A one-particle bond with moving nuclei: masses 6, 6 and 1 and charges 0.9, 0.9 and −1

In the 3D continuum (ħ = 1), three particles with masses 6, 6 and 1 and charges 0.9, 0.9 and −1 have
H = p₁²/12 + p₂²/12 + p₃²/2 + 0.81/r₁₂ − 0.9/r₁₃ − 0.9/r₂₃.
E is the bottom of the spectrum at zero total momentum, with no exchange symmetry imposed.

Final and intermediate bounds are rounded outwards (lower ones down, upper ones up) unless uncertified, with their coefficients and those of P rounded in the safe direction. Gaps come from the printed bounds.

1. Trial states. Any state's mean energy bounds E from above. With R = r₁₂, take ψ² = Rⁿ exp(−r₁₃ − r₂₃ − (b − 1)R). Integrating out particle 3 leaves R the weight (3 + 3R + R²)Rⁿ⁺²e^(−bR), and a factor 1/r₁₃ replaces the bracket by 3 + 3R. Below, the integrals are in units of n!/bⁿ⁺¹. By parts, ψ = e^(−F) has ⟨pᵢ²⟩ = ⟨∇ᵢ²F⟩/2. With ⟨1/r₂₃⟩ = ⟨1/r₁₃⟩, that gives ⟨p₃²⟩ = ⟨1/r₁₃⟩ and ⟨p₁²⟩ = ⟨p₂²⟩ = ⟨2/r₁₃ + 2(b − 1)/R − n/R²⟩/4. The kinetic energy is T = (7/12)⟨1/r₁₃⟩ + (2(b − 1)⟨1/R⟩ − n⟨1/R²⟩)/24, and the net attraction is V = 1.8⟨1/r₁₃⟩ − 0.81⟨1/R⟩. The best dilation gives −V²/(4T). A scan up to n = 24 suggests the last of these:
n = 0, b = 1.1: the norm is 6/1.1² + 18/1.1³ + 24/1.1⁴ ≈ 34.87467, and ⟨1/r₁₃⟩ ≈ (6/1.1² + 18/1.1³)/34.87467 ≈ 0.529965 and ⟨1/R⟩ ≈ (3/1.1 + 6/1.1² + 6/1.1³)/34.87467 ≈ 0.349647.
So T ≤ 0.31206, V ≥ 0.67072 and E ≤ −0.67072²/(4·0.31206) ≤ −0.3603.
n = 1, b = 1.5: the norm is 18/1.5² + 72/1.5³ + 120/1.5⁴ ≈ 53.0370, and ⟨1/r₁₃⟩ ≈ (18/1.5² + 72/1.5³)/53.0370 ≈ 0.55307, ⟨1/R⟩ ≈ (6/1.5 + 18/1.5² + 24/1.5³)/53.0370 ≈ 0.36034 and ⟨1/R²⟩ ≈ (3 + 6/1.5 + 6/1.5²)/53.0370 ≈ 0.18226.
So T ≤ 0.33005, V ≥ 0.70365 and E ≤ −0.70365²/(4·0.33005) ≤ −0.3750.
n = 3, b = 2.2: the norm is 60/2.2² + 360/2.2³ + 840/2.2⁴ ≈ 82.06407, and ⟨1/r₁₃⟩ ≈ (60/2.2² + 360/2.2³)/82.06407 ≈ 0.563046, ⟨1/R⟩ ≈ (12/2.2 + 60/2.2² + 120/2.2³)/82.06407 ≈ 0.354856 and ⟨1/R²⟩ ≈ (3 + 12/2.2 + 20/2.2²)/82.06407 ≈ 0.153377.
So T ≤ 0.34476, V ≥ 0.72604 and E ≤ −0.72604²/(4·0.34476) ≤ −0.3822.

2. Fixed nuclei, from below. Dropping p₁² and p₂² can only lower E (Brattsev and Epstein). With r₁ and r₂ for r₁₃ and r₂₃, in units of length 10/9, E is at least 0.81 times the least value of ε + 0.9/R, where ε is the lowest level of h = −∇²/2 − 1/r₁ − 1/r₂ with centres R apart. Put ξ = (r₁ + r₂)/R, η = (r₂ − r₁)/R, x = η² and ψ = (ξ + c)^σ·e^(−pξ)P(x), with σ = 2R/(2p) − 1. Then hψ/ψ + 2p²/R² = (GP/P − f)/(2r₁r₂), where y = 1/(ξ + c),
f = σ[2pc + σ + 1 − 2(p(c² − 1) + cσ)y + (σ − 1)(c² − 1)y²] and GP = (1 − x)(p²P − 2P′ − 4xP″) + 4xP′.
By Barta's inequality, P > 0 and GP ≥ P·max f prove that h is at least −2p²/R². P comes from the power series, and a polynomial is nonnegative on [0, 1] if its coefficients' running sums are.
R = 1.2, p = 0.997: σ = 2.4/1.994 − 1 ≈ 0.20361, and c = 0.92 gives f ≤ 0.6186 − 0.0139y + 0.0250y² ≤ 0.6186 for 0 < y ≤ 1/1.92. P = 1 + 0.187x has GP − 0.6186P = 0.001409 + 0.198192483x − 0.185879683x² ≥ 0. So R²ε ≥ −1.988018.
R = 3.1, p = 2.09: σ = 6.2/4.18 − 1 ≈ 0.48325, and c = 0.9 gives f ≤ 2.535 − 0.036y + 0.048y² ≤ 2.535 for 0 < y ≤ 1/1.9. P = 1 + 0.91x + 0.23x² has GP − 2.535P = 0.0131 + 0.000021x + 1.046642x² − 1.004663x³ ≥ 0. So R²ε ≥ −8.7362.
R = 5.9, p = 3.48: σ = 11.8/6.96 − 1 ≈ 0.69540, and c = 0.9 gives f ≤ 5.535 + 0.050y + 0.041y² ≤ 5.573 for 0 < y ≤ 1/1.9. P = 1 + 3.26x + 2.39x² + 0.8x³ has GP − 5.573P = 0.0174 + 0.081524x − 0.055518x² + 9.886064x³ − 9.68832x⁴ ≥ 0. So R²ε ≥ −24.2208.

3. Between those distances. R²ε is concave, since in units of R the operator R²h is linear in R. So it lies above its chords, and for U = ε + 0.9/R:
R ≤ 0.68: the united atom gives R²ε ≥ −2R², and U ≥ −0.677.
0.68 to 1.2: R²ε ≥ 0.465 − 2.045R, so U ≥ 0.465/R² − 1.145/R ≥ −0.705, with the minimum at R ≈ 0.812.
1.2 to 3.1: R²ε ≥ 2.274 − 3.552R, so U ≥ 2.274/R² − 2.652/R ≥ −0.774, with the minimum at R ≈ 1.71.
3.1 to 5.9: R²ε ≥ 8.409 − 5.531R, so U ≥ 8.409/R² − 4.631/R ≥ −0.638, with the minimum at R ≈ 3.63.
R ≥ 5.9: ε rises with R (Lieb and Simon), so U ≥ −24.2208/5.9² ≥ −0.696.
So E ≥ −0.81·0.774 ≥ −0.6270.

Result: −0.6270 ≤ E ≤ −0.3822. The gap is 64.1% of the trial state's total binding, 0.3822. The continuum starts with the atom of particles 1 and 3, at −(6/7)·0.9²/2 = −243/700. So the system is bound by at least 0.0350, against 0.0131 from n = 0. The exact fixed-nucleus curve, which guided each R and p, would give −0.531 as the lower bound (uncertified).

Second case. Three particles with masses 6, 6 and 1 and charges 1, 1 and −1 have
H = p₁²/12 + p₂²/12 + p₃²/2 + 1/r₁₂ − 1/r₁₃ − 1/r₂₃.

1. Trial states. The kinetic energy is T = (7/12)⟨1/r₁₃⟩ + (2(b − 1)⟨1/R⟩ − n⟨1/R²⟩)/24, and the net attraction is V = 2⟨1/r₁₃⟩ − ⟨1/R⟩. The best dilation gives −V²/(4T). A scan up to n = 24 suggests the last of these:
n = 0, b = 1: the norm is 6 + 18 + 24 = 48, and ⟨1/r₁₃⟩ ≈ (6 + 18)/48 ≈ 0.5 and ⟨1/R⟩ ≈ (3 + 6 + 6)/48 ≈ 0.3125.
So T ≤ 0.29167, V ≥ 0.6875 and E ≤ −0.6875²/(4·0.29167) ≤ −0.4051.
n = 1, b = 1.4: the norm is 18/1.4² + 72/1.4³ + 120/1.4⁴ ≈ 66.65973, and ⟨1/r₁₃⟩ ≈ (18/1.4² + 72/1.4³)/66.65973 ≈ 0.531396, ⟨1/R⟩ ≈ (6/1.4 + 18/1.4² + 24/1.4³)/66.65973 ≈ 0.333271 and ⟨1/R²⟩ ≈ (3 + 6/1.4 + 6/1.4²)/66.65973 ≈ 0.155220.
So T ≤ 0.31463, V ≥ 0.72952 and E ≤ −0.72952²/(4·0.31463) ≤ −0.4228.
n = 4, b = 2.4: the norm is 90/2.4² + 630/2.4³ + 1680/2.4⁴ ≈ 111.834, and ⟨1/r₁₃⟩ ≈ (90/2.4² + 630/2.4³)/111.834 ≈ 0.54722, ⟨1/R⟩ ≈ (15/2.4 + 90/2.4² + 210/2.4³)/111.834 ≈ 0.33144 and ⟨1/R²⟩ ≈ (3 + 15/2.4 + 30/2.4²)/111.834 ≈ 0.12928.
So T ≤ 0.33634, V ≥ 0.76300 and E ≤ −0.76300²/(4·0.33634) ≤ −0.4327.

2. Fixed nuclei, from below. With r₁ and r₂ for r₁₃ and r₂₃, E is at least the least value of ε + 1/R, where ε is the lowest level of h = −∇²/2 − 1/r₁ − 1/r₂ with centres R apart.
R = 1.7, p = 1.31: σ = 3.4/2.62 − 1 ≈ 0.29771, and c = 0.9 gives f ≤ 1.089 − 0.011y + 0.040y² ≤ 1.095 for 0 < y ≤ 1/1.9. P = 1 + 0.3105x + 0.0283x² has GP − 1.095P = 0.0001 + 0.00015155x + 0.05072808x² − 0.04856563x³ ≥ 0. So R²ε ≥ −3.4322.
R = 3.4, p = 2.25: σ = 6.8/4.5 − 1 ≈ 0.51111, and c = 0.9 gives f ≤ 2.843 − 0.033y + 0.048y² ≤ 2.843 for 0 < y ≤ 1/1.9. P = 1 + 1.1x + 0.33x² has GP − 2.843P = 0.0195 + 0.01895x + 1.763685x² − 1.670625x³ ≥ 0. So R²ε ≥ −10.125.
R = 8.4, p = 4.72: σ = 16.8/9.44 − 1 ≈ 0.77966, and c = 0.9 gives f ≤ 8.012 + 0.305y + 0.033y² ≤ 8.182 for 0 < y ≤ 1/1.9. P = 1 + 7.04x + 9.93x² + 6.05x³ + 2.11x⁴ has GP − 8.182P = 0.0164 + 0.040256x + 0.237316x² − 0.001292x³ + 46.879084x⁴ − 47.007424x⁵ ≥ 0. So R²ε ≥ −44.5568.

3. Between those distances. R²ε is concave, since in units of R the operator R²h is linear in R. So it lies above its chords, and for U = ε + 1/R:
R ≤ 0.73: the united atom gives R²ε ≥ −2R², and U ≥ −0.631.
0.73 to 1.7: R²ε ≥ 0.715 − 2.440R, so U ≥ 0.715/R² − 1.44/R ≥ −0.726, with the minimum at R ≈ 0.993.
1.7 to 3.4: R²ε ≥ 3.260 − 3.937R, so U ≥ 3.260/R² − 2.937/R ≥ −0.662, with the minimum at R ≈ 2.22.
3.4 to 8.4: R²ε ≥ 13.290 − 6.887R, so U ≥ 13.290/R² − 5.887/R ≥ −0.652, with the minimum at R ≈ 4.52.
R ≥ 8.4: ε rises with R (Lieb and Simon), so U ≥ −44.5568/8.4² ≥ −0.632.
So E ≥ −0.726.

Result: −0.726 ≤ E ≤ −0.4327. The gap is 67.8% of the trial state's total binding, 0.4327. The continuum starts with the atom of particles 1 and 3, at −(6/7)·1²/2 = −3/7. So the system is bound by at least 0.00412, which the states with n = 0 and n = 1 fail to prove. The exact fixed-nucleus curve would give −0.603 as the lower bound (uncertified).